Li²⁺ in a hemisphere with a harmonic potential: Temple and Lehmann bounds

In atomic units, H = −½∇² − 3/r + 8r² acts in the 3D continuum region r < 0.5, z > 0, with ψ = 0 at r = 0.5 and ψ = 0 on the flat part of the boundary. Enclose E, the lowest level with the angular factor cos θ. Levels are counted within that sector.

Bounds, including intermediate ones, are rounded outwards (lower ones down, upper ones up). Gaps and percentages come from the printed numbers.

If E < ρ ≤ E₂, the second level, then (H − E)(H − ρ) ≥ 0. That gives Temple's E ≥ ⟨H⟩ − variance/(ρ − ⟨H⟩) whenever ⟨H⟩ < ρ. The term 8r² is at least 0. Removing the wall at r = 0.5 lowers every level, to the Coulomb level n = 1 + 2 = 3, so E₂ ≥ −3²/(2·3²) = −0.5000. A share 0.097 of the kinetic energy holds −3/r above its level n = 2, −1.125/0.097. The other 0.903 sees the empty cavity, whose second level exceeds 119.3, so E₂ ≥ 0.903·119.3 − 1.125/0.097 ≥ 96.12. The tangent 3/r ≤ (11/32)/r² + 72/11 turns the empty cavity's Bessel order 3/2 into 5/4. That function's second positive zero exceeds 7.372, so E₂ ≥ 7.372²/0.5 − 72/11 ≥ 102.1. Rounding down, take ρ = 102.

The angular factor is an eigenfunction of the angular Laplacian with eigenvalue −2. Put r = ½x and write the radial function as r f(x). On 0 < x < 1,
  Hf = [−2x f″ − 8f′ − (6 − 2x³)f]/x.
The measure is x⁴ dx, and f needs f(1) = 0. The first three basis functions are
  f₁ = 1 − x,  Hf₁ = 2/x + 6 + 2x² − 2x³
  f₂ = x − x²,  Hf₂ = −8/x + 14 + 6x + 2x³ − 2x⁴
  f₃ = x² − x³,  Hf₃ = −20 + 30x + 6x² + 2x⁴ − 2x⁵
i, j | ⟨fᵢ, fⱼ⟩ | ⟨fᵢ, Hfⱼ⟩ | ⟨Hfᵢ, Hfⱼ⟩
1, 1 | 1/105 | 97/315 | 52531/3465
1, 2 | 1/168 | 271/1260 | 17783/1155
2, 2 | 1/252 | 493/2772 | 853777/45045
1, 3 | 1/252 | 2201/13860 | 702197/45045
2, 3 | 1/360 | 337/2310 | 88529/4290
3, 3 | 1/495 | 2573/20020 | 1066327/45045

Alone, f₁ has ⟨H⟩ = 97/3 ≈ 32.33 and variance 546.4. Subtracting 546.4/69.67 ≈ 7.84 gives E ≥ 24.49.
The 2×2 secular equation 165ε² − 24820ε + 594276 = 0 has roots 29.878 and 120.55 (rounded up), so E ≤ 29.878. Lehmann's vector, which maximizes the Temple bound, is near
  f = 3f₁ − 2f₂ = 3 − 5x + 2x²,
  Hf = 22/x − 10 − 12x + 6x² − 10x³ + 4x⁴,
with ⟨H⟩ = 6250/209 ≈ 29.904306 and variance 17.6140. Subtracting 17.6140/72.0957 ≈ 0.244314 gives E ≥ 29.659.
The 3×3 secular equation ε³ − 411.899ε² + 41023.3ε − 883238 ≈ 0 has roots 29.804, 108.21 and 273.90 (rounded up), so E ≤ 29.804. Lehmann's vector is near
  f = 8f₁ + f₂ − 5f₃ = 8 − 7x − 6x² + 5x³,
  Hf = 8/x + 162 − 144x − 14x² − 14x³ − 12x⁴ + 10x⁵,
with ⟨H⟩ = 1115047/37297 ≈ 29.896 and variance 9.388. Subtracting 9.388/72.10 ≈ 0.130 gives E ≥ 29.766.

More polynomials close the gap, which is given relative to Δ = E₂ − E ≈ 76.0:
functions | Ritz upper | Temple with Ritz's vector | Lehmann lower | gap/Δ | seconds
1 | 32.4 | 24.4 | 24.4 | 0.11 | 0.001
2 | 29.88 | 29.59 | 29.66 | 0.0029 | 0.002
3 | 29.804 | 29.688 | 29.768 | 4.7e-4 | 0.003
4 | 29.79292 | 29.79243 | 29.79262 | 3.9e-6 | 0.004
6 | 29.792870033 | 29.792869914 | 29.792869943 | 1.2e-9 | 0.007

The lower bound that each floor gives, with three functions (the last is min Hψ/ψ for a polynomial with one node):
floor | ρ | Lehmann
free atom | −0.5 | no bound
shared kinetic energy | 96.12 | 29.7566
inverse-square tangent | 102.1 | 29.7683
local energy | 105.8 | 29.7778
At ρ = 102, raising the lower bound from 29.768 to 29.792869943 closes 69% of the 3-function gap.

Local-energy bounds on the same level with ∂ψ/∂r = −σψ at r = 0.5:
σ | lower | upper
0 | 2.001 | 2.002
2 | 7.879 | 7.880
20 | 23.632 | 23.633
∞ (ψ = 0) | 29.792 | 29.793